Three electrons in a triple well, in one dimension

Three electrons (ħ = m = 1) move in the continuum on the whole line, in the potential v(x) = −6.5 exp(−(x + 2.5)²) − 6 exp(−x²) − 6.5 exp(−(x − 2.5)²). They have the softened Coulomb repulsion w(r) = 2/√(r² + 0.0625). E is the lowest doublet, and E′ the lowest quartet.

Bounds, including those on v, orbital energies and Onsager's cost, are rounded outwards (lower ones down, upper ones up). Gaps come from the printed numbers.

Cutting the line at ±6 with Neumann conditions can only lower E, and v ≥ −0.001 outside. With one, two or three electrons out there, their repulsion dropped and the rest bounded as below, the energy is at least −9.488 − 0.001 = −9.489, −4.961 − 2 × 0.001 = −4.963 or −3 × 0.001 = −0.003. So a lower bound for |x| < 6 holds on the whole line, up to −9.489.

Inside the cuts, orbitals 1 to 5 have energies of at least −4.961, −4.948, −4.570, −2.682, −2.304. Dropping w gives E ≥ −2 × 4.961 − 4.948 = −14.870.

Onsager: w is positive definite, so the three electrons with countercharges 0.6, 0.5 and 0.6 at −2.5, 0 and 2.5 have energy ≥ 0, self-terms included. In place of their repulsion, v gains 0.6w(|x + 2.5|) + 0.5w(|x|) + 0.6w(|x − 2.5|), at a cost of ½(3 + 0.6² + 0.5² + 0.6²)w(0) + 0.6w(2.5) + 0.36w(5) ≤ 16.502. The new levels inside the cuts give E ≥ −2 × 1.474 − 1.379 − 16.502 = −20.829, worse than dropping w.

A preliminary trial state gives E ≤ −12.36. Bazley's inequality w ≥ P[P(w + c)⁻¹P]⁻¹P − c holds for any projection P and shift c > 0. If P keeps the orbital products with energy under the cutoff −12.36 + 3c, all others stay at or above −12.36, and a finite matrix gives the bound. Projected singly, the pairs in the orbitals (1,1,2), even or odd under exchange, would trade means for harmonic means:
pair | number | ⟨w⟩ | 1/⟨1/(w + 0.05)⟩ − 0.05
(1,1) even | 1 | 2.301 | 0.765
(1,2) odd | 1.5 | 2.367 − 1.936 ≈ 0.431 | 0.416
(1,2) even | 0.5 | 2.367 + 1.936 ≈ 4.303 | 3.040
First order is about −14.870 + 2.301 + 1.5 × 0.431 + 0.5 × 4.303 ≈ −9.771. The cutoff −12.21 keeps 17 doublets and gives −12.415. That matrix's lowest state has the opposite parity to the best trial state, whose main configurations in the first eight orbitals have these uncertified weights.
orbitals | energy | in the best trial state
(1,2,3) | −4.961 − 4.948 − 4.570 = −14.479 | 0.8248
(1,1,2) | −2 × 4.961 − 4.948 = −14.870 | 0.1000
(2,3,3) | −4.948 − 2 × 4.570 = −14.088 | 0.0580
(1,3,4) | −4.961 − 4.570 − 2.682 = −12.213 | 0.0064
(2,3,5) | −4.948 − 4.570 − 2.304 = −11.822 | 0.0047
(1,2,5) | −4.961 − 4.948 − 2.304 = −12.213 | 0.0033
(1,1,4) | −2 × 4.961 − 2.682 = −12.604 | 0.0008
all others | – | 0.0020

Rayleigh–Ritz with walls at ±6 gives upper bounds, and gaps are relative to w's effect, 2.51.
c | cutoff | Neumann states | lower | upper | gap | time
0.05 | −12.21 | 17 | −12.415 | −12.335 | 3.2% | 30 ms
0.7 | −10.26 | 41 | −12.3660 | −12.3601 | 0.24% | 30 ms
1.5 | −7.86 | 117 | −12.36355 | −12.36279 | 0.030% | 50 ms
3 | −3.36 | 431 | −12.36322 | −12.36304 | 0.0072% | 0.13 s
5 | 2.64 | 1160 | −12.363148 | −12.363074 | 0.0029% | 0.76 s
So −12.363148 ≤ E ≤ −12.363074. The trial state has ⟨Σw⟩ ≈ 2.09 and largest natural occupations 1.097, 1.000, 0.901, 0.001, with 1.004, 0.992 and 1.004 electrons nearest to x = −2.5, 0 and 2.5.

The same method encloses the other state.
state | bound without w (inside the cuts) | main orbitals and weight | lower | upper | minus E
lowest quartet | −14.479 | (1,2,3), 99% | −12.358849 | −12.358802 | [0.004225, 0.004346]

Other repulsions give:
w | E | E′ − E
0.2/√(r² + 0.0625) | [−14.4033, −14.4005] | [0.13918, 0.14200]
0.5/√(r² + 0.0625) | [−13.9750, −13.9737] | [0.03432, 0.03566]
1/√(r² + 0.0625) | [−13.42102, −13.42052] | [0.01299, 0.01358]
3/√(r² + 0.0625) | [−11.32905, −11.32897] | [0.00173, 0.00190]